Testing the textbook uncertainty estimate for a sextic potential on the line

(a) A particle on the line has H = −d²/dx² + V with V = 9x⁶ − x⁴/4 + x²/2 (ħ²/2m = 1). E₀ is its lowest energy among odd states. The kinetic energy here is at least (9/4)/⟨x²⟩. Let C be the minimum over s > 0 of F = 9/(4s²) + V(s). Prove or refute the claim E₀ ≥ C.
(b) As in (a), with V = 9x⁶ − 2x⁴ + x²/2.

Bounds, including those on C, are rounded outwards (lower ones down, upper ones up). Gaps and percentages come from the rounded numbers as printed.

(a) Writing ψ = xf(|x|) makes f a radial function in 3 dimensions, with ∇²f = f″ + 2f′/x and weight x². Below, x stands for |x|.

Jensen's inequality would settle it if V were convex in x², but −x⁴/4 is concave in it. Here F = 9s⁶ − s⁴/4 + s²/2 + 9/(4s²), and
  s²(F − 23/4) = 9s⁸ − s⁶/4 + s⁴/2 − 23s²/4 + 9/4 = 9(s⁴ − s²/72 − 3/10)² + (54289/9216)(s² − 576/1165)² + 347s⁴/46080 ≥ 0
while F(3/4) = 6561/4096 − 81/1024 + 9/32 + 4 = 23773/4096 < 5.81. So C is at most that, and at least 23/4 = 5.75.

For real W(x), integrating ‖f′ + Wf‖² by parts gives H = A†A + U, with A = d/dx + W and U = V + div W − W², where div W = W′ + 2W/x (it is enough to treat f that vanish near x = 0). As A†A ≥ 0, E₀ ≥ inf U, and a number lies under U if the difference can be written with no negative term. With W = bx³ + ax, U = (9 − b²)x⁶ − (2ab + 1/4)x⁴ + (−a² + 5b + 1/2)x² + 3a, and inf U is largest near a = 2.45 and b = 1.69. For W = 3x³/2 + 5x/2,
  div W = 15x²/2 + 15/2 and W² = 9x⁶/4 + 15x⁴/2 + 25x²/4
  U = 27x⁶/4 − 31x⁴/4 + 7x²/4 + 15/2
  U − 43/6 = 27x⁶/4 − 31x⁴/4 + 7x²/4 + 1/3 = (27/4)x²(x² − 2/3)² + (5/4)(x² − 1/2)² + 1/48 ≥ 0
so E₀ ≥ 43/6 > 7.16. That exceeds C, so the claim is true here.

Upper bound. The mean energy of any trial state is at least E₀. The state f = e^(−ax²/2) has ⟨xⁿ⁺²⟩/⟨xⁿ⟩ = (n + 3)/(2a), and kinetic energy 3a/2. So ⟨H⟩ = 3a/2 + 945/(8a³) − 15/(16a²) + 3/(4a), which has a minimum near a = 3.93, and a = 4 gives E₀ ≤ 6 + 945/512 − 15/256 + 3/16 = 4083/512 < 7.98.

A more flexible state does better. Take f = (1 + 3x²)φ with φ = e^(−3x²), so that f′/φ = −18x³. Averaging over the normalized φ², ⟨xⁿ⁺²⟩/⟨xⁿ⟩ = (n + 3)/12, so ⟨x²⟩ = 1/4, ⟨x⁴⟩ = 5/48, ⟨x⁶⟩ = 35/576, ⟨x⁸⟩ = 35/768 and ⟨x¹⁰⟩ = 385/9216. Then
  norm = ⟨9x⁴ + 6x² + 1⟩ = 15/16 + 3/2 + 1 = 55/16
  kinetic = ⟨324x⁶⟩ = 315/16
  potential = ⟨81x¹⁰ + 207x⁸/4 + 12x⁶ + 11x⁴/4 + x²/2⟩ = 3465/1024 + 2415/1024 + 35/48 + 55/192 + 1/8 = 881/128
and E₀ ≤ (315/16 + 881/128)/(55/16) = 3401/440 < 7.73.

So 7.16 ≤ E₀ ≤ 7.73, a gap of 7.4% of the height above the bottom of the well. Numerically (uncertified) E₀ ≈ 7.657. On the same scale the lower bound misses it by 6.5%, and the upper bounds 7.98 and 7.73 by 4.2% and 0.95%. C ≈ 5.780 lies below the numerical E₀ by 25% of that scale.

(b) Jensen's inequality would settle it if V were convex in x², but −2x⁴ is concave in it. Here F = 9s⁶ − 2s⁴ + s²/2 + 9/(4s²), and
  s²(F − 157/30) = 9s⁸ − 2s⁶ + s⁴/2 − 157s²/30 + 9/4 = 9(s⁴ − s²/9 − 1/4)² + (44/9)(s² − 129/220)² + 29/4400 ≥ 0
while F(3/4) = 6561/4096 − 81/128 + 9/32 + 4 = 21505/4096 < 5.26. So C is at most that, and at least 157/30 > 5.23.

With W = bx³ + ax, U = (9 − b²)x⁶ − (2ab + 2)x⁴ + (−a² + 5b + 1/2)x² + 3a, and inf U is largest near a = 2.27 and b = 1.61. For W = 5x³/3 + 7x/3,
  div W = 25x²/3 + 7 and W² = 25x⁶/9 + 70x⁴/9 + 49x²/9
  U = 56x⁶/9 − 88x⁴/9 + 61x²/18 + 7
  U − 53/8 = 56x⁶/9 − 88x⁴/9 + 61x²/18 + 3/8 = (x² − 5/6)²(56x²/9 + 527/1026) + (3/38)(x² − 13/27)² ≥ 0
so E₀ ≥ 53/8 > 6.62. That exceeds C, so the claim is true here.

Upper bound. The state f = e^(−ax²/2) has ⟨xⁿ⁺²⟩/⟨xⁿ⟩ = (n + 3)/(2a), and kinetic energy 3a/2. So ⟨H⟩ = 3a/2 + 945/(8a³) − 15/(2a²) + 3/(4a), which has a minimum near a = 3.79, and a = 4 gives E₀ ≤ 6 + 945/512 − 15/32 + 3/16 = 3873/512 < 7.57.

A more flexible state does better. Take f = (1 + 2x²)φ with φ = e^(−11x²/4), so that f′/φ = −11x³ − 3x/2. Averaging over the normalized φ², ⟨xⁿ⁺²⟩/⟨xⁿ⟩ = (n + 3)/11, so ⟨x²⟩ = 3/11, ⟨x⁴⟩ = 15/121, ⟨x⁶⟩ = 105/1331, ⟨x⁸⟩ = 945/14641 and ⟨x¹⁰⟩ = 945/14641. Then
  norm = ⟨4x⁴ + 4x² + 1⟩ = 60/121 + 12/11 + 1 = 313/121
  kinetic = ⟨121x⁶ + 33x⁴ + 9x²/4⟩ = 105/11 + 45/11 + 27/44 = 57/4
  potential = ⟨36x¹⁰ + 28x⁸ + 3x⁶ + x²/2⟩ = 34020/14641 + 26460/14641 + 315/1331 + 3/22 = 131883/29282
and E₀ ≤ (57/4 + 131883/29282)/(313/121) < 7.25.

So 6.62 ≤ E₀ ≤ 7.25, a gap of 8.8% of the height above the bottom of the well. Numerically (uncertified) E₀ ≈ 7.187. On the same scale the lower bound misses it by 7.9%, and the upper bounds 7.57 and 7.25 by 5.3% and 0.88%. C ≈ 5.249 lies below the numerical E₀ by 27% of that scale.